Two qubits with YY coupling, and one mode with bond coupling

With Pauli matrices X, Y, Z and an untruncated oscillator a, in units of a's quantum,
H = 1.5(Z₁ + Z₂) + 0.25Y₁Y₂ + a†a + 0.8Y₁Y₂(a + a†).
Bound the ground energy E from below, by sums of squares and by constraints on the ground state's moments.

Bounds are rounded outwards (lower ones down, upper ones up). Gaps and percentages come from the printed numbers, unless stated otherwise.

H is real and commutes with Z₁Z₂ and the relabelling (2 → 1, 1 → 2). A Ritz state with up to 8 quanta gives E ≤ −3.11512311, which is S ≈ 0.105 below the uncoupled level at −3.010. Dropping the square A†A with A = 0.8Y₁Y₂ + a leaves −0.64 + 1.5(Z₁ + Z₂) + 0.25Y₁Y₂, so E ≥ −3.6504, a gap of 5.1 S.

Any other squares A†A may be dropped too, if what remains acts on the qubits alone. Letting A combine a, a† and qubit operators of the same symmetry gives −3.1185, closing 99% of that gap. No single further pair of terms, a symmetrized Pauli operator times a lowering and a raising operator, gains much.

Pruned and rounded, such a certificate is H = R + Σ Qᵢⱼvᵢ†vⱼ, with Q positive semidefinite and given by its lower triangle:
v = (X₁X₂, i(X₁Y₂ + Y₁X₂), Y₁Y₂, Z₁Z₂, a, a†),
Q = [0.414; −0.248, 0.36; −0.07, 0.502, 1.027; −0.064, 0.064, 0.061, 0.017; 0.139, 0.168, 0.6, −0.036, 0.914; −0.139, 0.168, 0.2, 0.036, 0, 0.086].
Expanding reproduces H's terms with oscillators, here up to adjoints and relabelling:
Y₁Y₂a: 0.6 + 0.2 = 0.8
a†a: 0.914 + 0.086 = 1
X₁X₂a: 0.139 − 0.139 = 0
iX₁Y₂a: −0.168 + 0.168 = 0
Z₁Z₂a: −0.036 + 0.036 = 0
What remains is R = −2.264 + 0.122(X₁X₂ + Y₁Y₂) − 0.86Z₁Z₂, whose lowest eigenvalue gives E ≥ −3.124. This short version closes 98% of the first gap.

Allowing every A that is linear in the oscillator is the same as minimizing ⟨H⟩ over moments of degree 2 with all ⟨A†A⟩ ≥ 0, and gives −3.11535. An eigenstate also has ⟨[H, O]⟩ = 0, which that optimum violates. Of the most violated cases, these four gain most, with shares from unrounded bounds:
[H, X₁X₂a] = 0.8Z₁Z₂ − X₁X₂a + 3i(X₁Y₂a + Y₁X₂a) has the mean −0.0022. Imposed alone, it closes under 1% of what is left.
[H, Y₁Y₂a] = −0.8 − 3i(X₁Y₂a + Y₁X₂a) − Y₁Y₂a has the mean 0.0022. Imposed alone, it closes under 1% of what is left.
[H, Y₁Y₂a²] = −1.6a − 3i(X₁Y₂a² + Y₁X₂a²) − 2Y₁Y₂a² has the mean −0.0034. Imposed alone, it closes under 1% of what is left.
[H, X₁X₂a²] = 1.6Z₁Z₂a − 2X₁X₂a² + 3i(X₁Y₂a² + Y₁X₂a²) has the mean 0.0034. Imposed alone, it closes under 1% of what is left.
A ground state has ⟨O†[H, O]⟩ ≥ 0 as well, since O cannot lower its energy. One case limits the fourth moment:
O = a²: ⟨1.6Y₁Y₂a†²a + 2a†²a²⟩ ≤ 0.

In the table O runs over the products whose commutator fits the degree, and ⟨Oᵢ†[H, Oⱼ]⟩ is a positive matrix.
constraints | moments | lower bound | gap/S | time
degree 2: squares | 21 | −3.11535 | 0.0022 | 10 ms
and [H, O] | 21 | −3.115190 | 6.4e-4 | 10 ms
and O†[H, O] | 21 | −3.115190 | 6.4e-4 | 30 ms
degree 4: squares alone | 50 | −3.11535 | 0.0022 | 30 ms
and O†[H, O] for O = a² | 50 | −3.1151249 | 1.7e-5 | 30 ms
and [H, O] | 50 | −3.11512401 | 8.6e-6 | 30 ms
and O†[H, O] | 50 | −3.11512314* | 2.9e-7 | 90 ms
*Proved, but the solver was too inaccurate to tell whether these constraints give more.
Squares of degree 4 alone gain nothing, as their quartic terms cannot cancel. The solver's residuals are bounded with the ground state's ‖aᵏψ‖ ≤ 0.8ᵏ, which follows from taking those powers for O. Maximizing ⟨H⟩ under the last row's constraints gives E ≤ −3.1151230 with no trial state.

With ⟨H⟩ held below the Ritz bound, the sixth row encloses these moments of the equal mixture of ground states:
moment | first row's optimum (uncertified) | proved
⟨Z₁⟩ | −0.962 | [−0.9625, −0.9624]
⟨Y₁Y₂⟩ | −0.122 | [−0.1224, −0.1223]
⟨Y₁Y₂a⟩ | −0.146 | [−0.1456, −0.1455]
⟨a²⟩ | 0.117 | [0.1164, 0.1165]
⟨a†a⟩ | 0.036 | [0.0355, 0.0356]